The vorticity at which a superconducting disc nucleates in a non-uniform field

The linearized Ginzburg–Landau operator H = (−i∇ − A)² − 16r² acts on the continuum disc r < 1, with ∂ψ/∂r = −½ψ at r = 1. The field is B = 2 − 16r², plus a line of 2/3 flux quanta at the centre, where ψ vanishes, so A_φ = (2/3)/r + r − 4r³. Which angular factor e^(imφ) has the lowest level E, and what is E?

Bounds are rounded outwards (lower ones down, upper ones up). Gaps come from the printed numbers.

The enclosed flux is Φ = 2/3 + r² − 4r⁴ quanta, and sector m has the potential (m − Φ)²/r² − 16r². Since −7/3 ≤ Φ ≤ 35/48, any m < −3 or m > 1 has a higher potential everywhere than the nearer of those two, and can't be lowest. Put x = r² and write the radial function as r^|m − 2/3| f(x). For f > 0 obeying the boundary conditions, a sector's lowest level lies within the range of Hf/f (Barta). When its numerator and denominator are expanded in x^j(1 − x)^(n − j), with n the larger degree, Hf/f is a weighted mean of the ratios of their coefficients. Numerical solutions suggest separating the sectors at −5.1.

m = 0: Hf = [−12x f″ − 20f′ + (4 − 61x − 24x² + 48x³)f]/3, with f′(1) = −(7/12)f(1).
  f = 11 + 11x − 8x² − 6x³ + 4x⁴, f′ = 11 − 16x − 18x² + 16x³,
  Hf/f = (−176 − 115x − 175x² − 168x³ + 1102x⁴ − 484x⁵ − 384x⁶ + 192x⁷)/(33 + 33x − 24x² − 18x³ + 12x⁴).
The ratios are −176/33 ≈ −5.333, −1347/264 ≈ −5.102, −4561/867 ≈ −5.261, −8928/1512 ≈ −5.905, −9780/1515 ≈ −6.455, −5357/876 ≈ −6.115, −1515/273 ≈ −5.549, −208/36 ≈ −5.778, all below −5.1.

m = −3: Hf = [−12x f″ − 56f′ + (22 − 133x − 24x² + 48x³)f]/3, with f′(1) = −(25/12)f(1).
  f = 37 − 25x, f′ = −25,
  Hf/f = (2214 − 5471x + 2437x² + 2376x³ − 1200x⁴)/(111 − 75x).
The ratios are 2214/111 ≈ 19.95, 3385/369 ≈ 9.17, −692/441 ≈ −1.57, −307/219 ≈ −1.40, 356/36 ≈ 9.89, all above −5.1.

m = −2: Hf = [−12x f″ − 44f′ + (16 − 109x − 24x² + 48x³)f]/3, with f′(1) = −(19/12)f(1).
  f = 21 + 7x − 22x² + 6x³, f′ = 7 − 44x + 18x²,
  Hf/f = (28 + 287x − 2843x² + 3334x³ + 210x⁴ − 1200x⁵ + 288x⁶)/(63 + 21x − 66x² + 18x³).
The ratios are 28/63 ≈ 0.44, 455/399 ≈ 1.14, −988/984 ≈ −1.00, −4608/1224 ≈ −3.76, −3556/813 ≈ −4.37, −547/273 ≈ −2.00, 104/36 ≈ 2.89, all above −5.1.

m = −1: Hf = [−12x f″ − 32f′ + (10 − 85x − 24x² + 48x³)f]/3, with f′(1) = −(13/12)f(1).
  f = 15 + 11x − 9x² − 18x³ + 17x⁴ − 4x⁵, f′ = 11 − 18x − 54x² + 68x³ − 20x⁴,
  Hf/f = (−202 − 373x + 1639x² − 3583x³ + 4044x⁴ − 1485x⁵ − 932x⁶ + 912x⁷ − 192x⁸)/(45 + 33x − 27x² − 54x³ + 51x⁴ − 12x⁵).
The ratios are −202/45 ≈ −4.49, −1989/393 ≈ −5.06, −6628/1464 ≈ −4.53, −12894/2997 ≈ −4.30, −16481/3681 ≈ −4.48, −12726/2787 ≈ −4.57, −5857/1278 ≈ −4.58, −1539/327 ≈ −4.71, −172/36 ≈ −4.78, all above −5.1.

m = 1: Hf = [−12x f″ − 16f′ − (2 + 37x + 24x² − 48x³)f]/3, with f′(1) = −(5/12)f(1).
  f = 13 + 9x − 16x² + 6x³, f′ = 9 − 32x + 18x²,
  Hf/f = (−170 + 397x − 1333x² + 988x³ + 594x⁴ − 912x⁵ + 288x⁶)/(39 + 27x − 48x² + 18x³).
The ratios are −170/39 ≈ −4.36, −623/261 ≈ −2.39, −1898/672 ≈ −2.82, −3774/876 ≈ −4.31, −3020/621 ≈ −4.86, −1127/231 ≈ −4.88, −148/36 ≈ −4.11, all above −5.1.

So the ground state has m = 0. Polynomials fitted to flatten Hf/f about the numerical energies, checked exactly, for it and for m = −1, which lies about 1.20 higher:
degree | E ≥ | E ≤ | m = −1 level ≥ | ≤ | E's gap/splitting | seconds
3 | −6.7 | −4.7 | −5.7 | −3.4 | 1.7 | 0.01
4 | −5.94 | −5.67 | −4.83 | −4.38 | 0.23 | 0.02
6 | −5.811 | −5.799 | −4.616 | −4.599 | 0.010 | 0.02
8 | −5.80522 | −5.80497 | −4.60798 | −4.60760 | 2.1e-4 | 0.03
11 | −5.80509541 | −5.80509489 | −4.60778449 | −4.60778408 | 4.3e-7 | 0.05

The candidate sectors' lowest levels are about 4.108 (m = −3), −1.303 (m = −2), −4.608 (m = −1), −5.805 (m = 0) and −4.000 (m = 1). The commutator bound H ≥ −B − 16r² would claim −2, which is false here: it omits a boundary term.

The lowest sector as B is scaled, with the flux line fixed:
factor | m | lower | upper
0.3 | 0 | −6.7833 | −6.7832
0.55 | 0 | −6.7247 | −6.7246
0.85 | 0 | −6.2222 | −6.2221
1 | 0 | −5.8051 | −5.8050
1.1 | 0 | −5.4705 | −5.4704